The one-dimensional soft-Coulomb model of [He–H–He–H]²⁺

Four electrons on a continuous line repel by w(r) = 1/√(r² + 1), in atomic units. Fixed nuclei of charges 2, 1, 2 and 1 at x = −6, −2, 2 and 6 attract each with v(x) = −2/√((x + 6)² + 1) − 1/√((x + 2)² + 1) − 2/√((x − 2)² + 1) − 1/√((x − 6)² + 1). E is the lowest singlet. Nuclear repulsion is not included.

Bounds, including those on v and orbital energies, are rounded outwards (lower ones down, upper ones up). Gaps come from the printed numbers.

Cutting the line at ±14 with Neumann conditions can only lower E, and v ≥ −0.506 outside. With one, two, three or four electrons out there, their repulsion dropped and the rest bounded as below, the energy is at least −5.622 − 0.506 = −6.128, −4.196 − 2 × 0.506 = −5.208, −2.244 − 3 × 0.506 = −3.762 or −4 × 0.506 = −2.024. So a lower bound for |x| < 14 holds on the whole line, up to −6.128.

At the nuclei, v(−6) = −2 − 1/√17 − 2/√65 − 1/√145 = −2.574, v(−2) = −2/√17 − 1 − 2/√17 − 1/√65 = −2.094, v(2) = −2/√65 − 1/√17 − 2 − 1/√17 = −2.733 and v(6) = −2/√145 − 1/√65 − 2/√17 − 1 = −1.775. Inside the cuts, orbitals 1 to 7 have energies of at least −2.244, −2.086, −1.816, −1.604, −1.452, −1.302, −1.083. Dropping w gives E ≥ −2 × 2.244 − 2 × 2.086 = −8.660.

A preliminary trial state gives E ≤ −6.73. Bazley's inequality w ≥ P[P(w + c)⁻¹P]⁻¹P − c holds for any projection P and shift c > 0. If P keeps the orbital products with energy under the cutoff −6.73 + 6c, all others stay at or above −6.73, and a finite matrix gives the bound. Projected singly, the pairs in the orbitals (1,1,2,2), even or odd under exchange, would trade means for harmonic means:
pair | number | ⟨w⟩ | 1/⟨1/(w + 0.02)⟩ − 0.02
(1,1) even | 1 | 0.737 | 0.660
(1,2) odd | 3 | 0.136 − 0.001 ≈ 0.135 | 0.131
(1,2) even | 1 | 0.136 + 0.001 ≈ 0.137 | 0.131
(2,2) even | 1 | 0.725 | 0.637
First order is about −8.660 + 0.737 + 3 × 0.135 + 0.137 + 0.725 ≈ −6.656. The cutoff −6.61 keeps 145 singlets and gives −6.762. The best trial state's main configurations in the first eight orbitals have these uncertified weights.
orbitals | energy | in that matrix's lowest state | in the best trial state
(1,1,2,2) | −2 × 2.244 − 2 × 2.086 = −8.660 | 0.8332 | 0.8050
(1,1,2,3) | −2 × 2.244 − 2.086 − 1.816 = −8.390 | 0.0458 | 0.0548
(1,2,2,4) | −2.244 − 2 × 2.086 − 1.604 = −8.020 | 0.0405 | 0.0426
(1,2,2,5) | −2.244 − 2 × 2.086 − 1.452 = −7.868 | 0.0235 | 0.0265
(1,2,3,4) | −2.244 − 2.086 − 1.816 − 1.604 = −7.750 | 0.0068 | 0.0089
(1,1,2,7) | −2 × 2.244 − 2.086 − 1.083 = −7.657 | 0.0069 | 0.0077
(1,1,2,6) | −2 × 2.244 − 2.086 − 1.302 = −7.876 | 0.0070 | 0.0073
all others | – | 0.0363 | 0.0472

Rayleigh–Ritz with walls at ±14 gives upper bounds, and gaps are relative to w's effect, 1.92.
c | cutoff | Neumann states | lower | upper | gap | time
0.02 | −6.61 | 145 | −6.762 | −6.738 | 1.3% | 0.32 s
0.15 | −5.83 | 468 | −6.7507 | −6.7424 | 0.43% | 0.73 s
0.3 | −4.93 | 1321 | −6.7470 | −6.7434 | 0.19% | 3.4 s
So −6.7470 ≤ E ≤ −6.7434. Removing electrons in turn (the least spin is lowest, by Lieb–Mattis) leaves [He–H–He–H]³⁺ in [−5.6207, −5.6190], costing 1.1227 to 1.1280, then [He–H–He–H]⁴⁺ in [−4.19521, −4.19520], costing 1.42379 to 1.42550, then [He–H–He–H]⁵⁺ in [−2.24309, −2.24308], costing 1.95211 to 1.95213.

Moving the four nuclei gives:
spacings | nuclear repulsion | that plus E
3, 3, 3 | 6w(3) + 5w(6) + 2w(9) = 2.9402 | [−4.5914, −4.5863]
3.5, 3.5, 3.5 | 6w(3.5) + 5w(7) + 2w(10.5) = 2.5451 | [−4.5476, −4.5420]
4, 4, 4 | 6w(4) + 5w(8) + 2w(12) = 2.24148 | [−4.5056, −4.5019]
4.5, 4.5, 4.5 | 6w(4.5) + 5w(9) + 2w(13.5) = 2.0015 | [−4.4788, −4.4693]
5.5, 5.5, 5.5 | 6w(5.5) + 5w(11) + 2w(16.5) = 1.6470 | [−4.446, −4.434]
The total rises at each step outwards.